Weighted cluster bounds for the periodic Anderson model on the square lattice at n = 2

Spin-½ electrons move on an infinite two-dimensional lattice. Each site i also has a second orbital, labelled i′. The bond vectors, in the lattice basis, are (1,0), (0,1). Each site has four bonds.

  H = −Σ_bonds t T_ij + Σ_sites [U₂ d_i′ + ε′ n_i′ − v T_ii′],

with T_ij = Σ_σ (c†_iσ c_jσ + h.c.), n_i = n_i↑ + n_i↓ and d_i = n_i↑ n_i↓. Here t = 1, U₂ = 4, ε′ = −1 and v = 1. There are n = 2 electrons per site, and e is the ground-state energy per site. How well do clusters of 2 to 4 sites, and stars, bound e from below?

Bounds are rounded outwards (lower ones down, upper ones up), and levels are rounded down unless marked “about”. Unless stated otherwise, gaps and percentages come from the printed numbers.

Single bonds. Sharing each site's terms equally among its bonds writes H as a sum of two-site operators h.
  2 per cell: h = −T_12 − 0.25(T_11′ + T_22′) + (d_1′ + d_2′) − 0.25(n_1′ + n_2′). With N = 0 to 8 electrons the lowest levels are 0, −0.625 − 0.125√13 ≥ −1.0757, −2.1493, −2.4280, −2.5975, −2.0267, −1.2923, 0.125 − 0.125√5 ≥ −0.1546 and 1.
A bond holds N = 4 on average, and that level lies on the levels' lower convex hull, so e ≥ 2 × [−2.5975] = −5.1950.

Stars. Give each site its own terms, with μ = 0.2, and half of each of its bonds. Its neighbours then enter through a single orbital 2, with hopping ½√(Σt²).
  Σt² = 4 × 1², so h = −T_12 − T_11′ + 4 d_1′ − 1.2 n_1′ − 0.2 n_1, with lowest levels 0, −1.9825, −3.5305, −3.8110, −3.3445, −1.9320 and 1.2 for N = 0 to 6.
So e ≥ −3.8110 + 0.2 × 2 = −3.4110.

Upper bounds come from trial states. Uncorrelated sites, filled at random so as to minimize just the on-site terms, have energy about −2.3234. A Hartree–Fock state in a doubled cell (local spins up to 0.40 per orbital, hardly any net spin) gives e ≤ −3.0657. Separate strips holding 4/5 of the bonds, in matrix-product states of bond dimension 50, give e ≤ −2.9338. A gap is the distance from a lower bound to −3.0657, relative to the energy −2.3234 + 3.0657 = 0.7423 gained over the uncorrelated sites.

Anderson's clusters. Averaging a ground state over the lattice's symmetries keeps its energy and gives equivalent terms equal means. So if a cluster operator h has the same total coefficient, for each type of term, as one cell of H − μ Σ (n_i + n_i′), then e − 2μ = ⟨h⟩, which is at least the lowest level λ of h over all sectors of particle number and Sᶻ. Each bound has its own best μ, and a cluster's means refer to a mixture of the lowest states of h with the right density. The table gives the lower bound on e when each total is shared equally, and when the shares are optimized. Sites are named by position, so 10 is the site at (1,0).
row | sites | shape | bonds | largest sector | equal weights | optimized | gap | seconds
(a) | 00 01 10 | path | 2 | 400 | −4.3409 | −4.1626 | 148% | 0.4
(b) | 00 01 10 11 | 4-ring | 4 | 4900 | −3.6853 | −3.6853 | 83% | 1
(c) | 00 01 02 11 | star | 3 | 4900 | −4.0002 | −3.6862 | 84% | 19
No row reaches the star bound.

Number the sites as listed, from 1. Row (a) has bonds 12 13. In its certificate, at μ = 0.14, h is the sum over rows of the coefficient times the average of the operators.
operators | equal share | mean at equal shares (uncertified) | optimized coefficient, rounded
T_ii′, total −1:
  T_11′ | 1/3 | 0.43 | −1
  T_22′, T_33′ | 2/3 | 1.06 | 0
d_i′, total 4:
  d_1′ | 1/3 | 0.02 | 4
  d_2′, d_3′ | 2/3 | 0.05 | 0
n_i′, total −1.14:
  n_1′ | 1/3 | 0.98 | −1.14
  n_2′, n_3′ | 2/3 | 0.90 | 0
n_i, total −0.14:
  n_1 | 1/3 | 1.01 | −0.14
  n_2, n_3 | 2/3 | 1.10 | 0
The terms that leave no choice add −2(T_12 + T_13)/2.
With 0, 1, 2, … electrons the lowest levels are about 0.00, −2.11, −3.99, −4.443, −4.443, −4.443, −4.443, −4.443, −4.443, −4.443, −3.61, −1.78, 1.44. The proved minimum gives e ≥ −4.4426 + 0.14 × 2 = −4.1626. Equal weights let ⟨T_22′⟩ exceed ⟨T_11′⟩ by 0.63, and the optimum brings both to about 0.69.

Reweighting (a) gains 0.1783, or 14% of its gap at equal weights. By the unrounded bounds of separate runs, reweighting only T_ii′ gives 76% of that gain, only n_i′ with n_i gives 7% and only d_i′ gives 5%. Reweighting all but T_ii′ gives 25%, all but n_i′ with n_i gives 85% and all but d_i′ gives 78%.

The gap 1.0969 of (a) splits among the terms of H by the difference of their uncertified means:
term | coefficient per site | mean in the bound | in the best trial state | part of the gap
T_ii′ | −1 | 0.6925 | 0.9441 | −0.252
T_ij | −2 | 1.3151 | 0.7077 | 1.215
d_i′ | 4 | 0.0282 | 0.0514 | 0.093
n_i′ | −1 | 0.9527 | 0.9120 | 0.041

Result: −3.4110 ≤ e ≤ −3.0657, a gap of 47%. The lower bound comes from the stars, as worked above.